Spectral gap of a quantum graph with 14 vertices and 14 wires

The wires are AB, AC, AK, CD, DF, DL, EG, EM, IJ of length 1; CE, FH, FN, HI, HJ of length 2. The Hamiltonian is −d²/dx², with ψ continuous and outgoing slopes that add up to zero at each vertex, so λ₁ = 0. Bound the gap λ₂. Does an extra wire raise it or lower it?

Bounds are rounded outwards (lower ones down, upper ones up). Percentages and ratios come from the printed bounds.

Cutting AB, AC, AK, CD, CE, DF, DL, EG, EM, FH or FN disconnects the graph, so rearrangement compares it only with an interval of the same length 19 (Nicaise): λ₂ ≥ π²/361 ≥ 0.0273.

From above, take ψ linear on each wire, with A = −8, B = −8, C = −7, D = −3, E = −11, F = 2, G = −11, H = 10, I = 12, J = 12, K = −8, L = −3, M = −11, N = 2.

wire | ℓ | ∫ψ′² | ∫ψ | ∫ψ²
AB | 1 | 0 | −8 | 64
AC | 1 | 1 | −15/2 | 169/3
AK | 1 | 0 | −8 | 64
CD | 1 | 16 | −5 | 79/3
CE | 2 | 8 | −18 | 494/3
DF | 1 | 25 | −1/2 | 7/3
DL | 1 | 0 | −3 | 9
EG | 1 | 0 | −11 | 121
EM | 1 | 0 | −11 | 121
FH | 2 | 32 | 12 | 248/3
FN | 2 | 0 | 4 | 8
HI | 2 | 2 | 22 | 728/3
HJ | 2 | 2 | 22 | 728/3
IJ | 1 | 0 | 12 | 144
all | 19 | 86 | 0 | 4046/3

Its mean is zero, so λ₂ ≤ 86/(4046/3) = 129/2023 ≤ 0.06377.

On all such functions, ∫ψ′² − 0.063∫ψ² has the diagonal (2.937, 0.979, 2.416, 2.937, 2.416, 1.895, 0.979, 1.374, 1.437, 1.437, 0.979, 0.979, 0.979, 0.458) and the off-diagonals −1.0105 for ℓ = 1 and −0.521 for ℓ = 2. Of its pivots 2.94, 0.631, 1.88, 2.39, 2.24, 1.46, 0.521, 1.19, 1.21, −0.062, 0.238, 0.663, 0.025, 0.051, one is negative, so these functions' gap exceeds 0.063. The rest of a general ψ vanishes at the vertices, adds its energy without a cross term, and costs at least π²/4. By Cauchy–Schwarz, 1/λ₂ ≤ 1/0.063 + 4/π², so λ₂ ≥ 0.06143. Dividing the wires into equal elements, the same two arguments give:

length | nodes | lower | upper | width/upper | time
1 | 19 | 0.06226 | 0.06267 | 0.65% | 2 ms
1/2 | 38 | 0.062322 | 0.062422 | 0.16% | 2 ms
1/4 | 76 | 0.062335 | 0.062361 | 0.042% | 7 ms
1/8 | 152 | 0.0623390 | 0.0623453 | 0.010% | 20 ms

On a wire of length ℓ, a solution of energy k² is fixed by its end values, which allows an exact count. The number of levels below k² is Σ⌊kℓ/π⌋ plus the number of negative Gaussian pivots of the vertex matrix with diagonal Σ cot kℓ and off-diagonals −1/sin kℓ.

Here every kℓ is below π, so only the pivots count.

k | pivots, A to N | count
0.24968 | 11.8, 2.53, 7.52, 9.59, 8.96, 5.85, 2.09, 4.75, 4.84, −0.258, 0.950, 2.60, 0.083, 6.3×10⁻⁵ | 1
0.24969 | 11.8, 2.53, 7.52, 9.59, 8.96, 5.85, 2.09, 4.75, 4.84, −0.259, 0.950, 2.60, 0.083, −0.0062 | 2

The count alone gives 0.0623401 ≤ λ₂ ≤ 0.0623451, and its lower bound is 2.3 times the first one.

An extra wire adds both a connection and some length. The same count is repeated for four of the 91 pairs of vertices, starting where the trial ψ differs most.

added | ℓ | trial ψ at its vertices | new λ₂ ≥ | new λ₂ ≤ | change of midpoint
EI | 1 | −11, 12 | 0.16800 | 0.16801 | +169%
EI | 3 | −11, 12 | 0.13288 | 0.13289 | +113%
EI | 8 | −11, 12 | 0.083499 | 0.083500 | +34%
EF | 1 | −11, 2 | 0.088294 | 0.088295 | +42%
EF | 3 | −11, 2 | 0.078138 | 0.078139 | +25%
EF | 8 | −11, 2 | 0.062416 | 0.062417 | +0.12%
LM | 1 | −3, −11 | 0.068442 | 0.068443 | +9.8%
LM | 3 | −3, −11 | 0.062281 | 0.062282 | −0.1%
LM | 8 | −3, −11 | 0.049765 | 0.049766 | −20%
HJ | 1 | 10, 12 | 0.059140 | 0.059141 | −5.1%
HJ | 3 | 10, 12 | 0.051129 | 0.051130 | −18%
HJ | 8 | 10, 12 | 0.038989 | 0.038990 | −37%

Among these, the largest rise is 169%, for EI of length 1, and the largest fall is 37%, for HJ of length 8.